A ring of 14 squares around 1/4 of a flux quantum

· A B C ·
D E ○ F G
H I J K L
· M N · ·

A flux f = 1/4 threads the hole ○, and the lettered unit squares are field-free, with Neumann walls. Bound the lowest eigenvalue λ₁ of the continuum magnetic Laplacian.

Bounds, including those on the difference between two levels, are rounded outwards (lower ones down, upper ones up). Gaps and that difference come from the printed bounds.

For an upper bound, let ψ have constant modulus, and let its phase change only across the strips from the hole to the outside: B of length 1; DE, FG and JN of length 2. They add like resistors, to Σ1/length = 5/2, so λ₁ ≤ (π/2)²/(14×5/2) ≤ 0.0705.

From below, split ψ into its means on the squares and a remainder, which costs at least π². That gives 1/λ₁ ≤ 1/a + 1/π², where a is the lowest level of the squares' graph Laplacian, with the phase π/2 on IJ and MN. Less 0.0236, that matrix has these Gaussian pivots:

square | neighbours | diagonal | pivot
A | B E | 1.9764 | 1.976
B | A C | 1.9764 | 1.470
C | B F | 1.9764 | 1.296
D | E H | 1.9764 | 1.976
E | A D I | 2.9764 | 1.699
F | C G K | 2.9764 | 2.164
G | F L | 1.9764 | 1.514
H | D I | 1.9764 | 1.316
I | E H J M | 3.9764 | 2.078
J | I K N | 2.9764 | 2.495
K | F J L | 2.9764 | 1.959
L | G K | 1.9764 | 0.434
M | I N | 1.9764 | 1.320
N | J M | 1.9764 | 0.00092

All 14 are positive, so a > 0.0236 and λ₁ ≥ 0.0235. On Crouzeix–Raviart triangles of diameter h:

h | edges | Liu's bound | linear Ritz | gap/Ritz | time
1 | 95 | 0.0269 | 0.0369 | 27% | 10 ms
1/2 | 358 | 0.0294 | 0.0335 | 12% | 20 ms
1/4 | 1388 | 0.0305 | 0.0322 | 5.3% | 30 ms
1/8 | 5464 | 0.03101 | 0.03165 | 2.0% | 0.1 s

Given Liu's bound on a higher level, Lehmann–Goerisch with quartic elements encloses two.

f | graph bound | given | λ₁ | λ₂ | strips' bound
1/16 | 0.00150 | λ₃ ≥ 0.609 | 0.002004 to 0.002005 | 0.3582 to 0.3584 | π²/2240 ≤ 0.00441
1/8 | 0.00603 | λ₃ ≥ 0.632 | 0.007985 to 0.007986 | 0.3355 to 0.3357 | π²/560 ≤ 0.0177
1/4 | 0.0235 | λ₃ ≥ 0.701 | 0.03132 to 0.03133 | 0.2711 to 0.2712 | π²/140 ≤ 0.0705
3/8 | 0.0501 | λ₃ ≥ 0.768 | 0.06708 to 0.06710 | 0.2047 to 0.2049 | 9π²/560 ≤ 0.159
7/16 | 0.0637 | λ₃ ≥ 0.791 | 0.08579 to 0.08580 | 0.1779 to 0.1780 | 7π²/320 ≤ 0.216
1/2 | 0.0704 | λ₃ ≥ 0.8 | 0.09537 to 0.09538 | 0.1656 to 0.1657 | π²/35 ≤ 0.282

At f = 1/2 they avoid crossing by 0.0702 to 0.0704, and the lower quartic state has these probabilities, in percent and uncertified:

   ·  2.7  0.3  1.2    ·
 8.8  6.7    ○  4.5  5.9
10.5 10.4  9.9  7.9  7.3
   · 12.1 11.8    ·    ·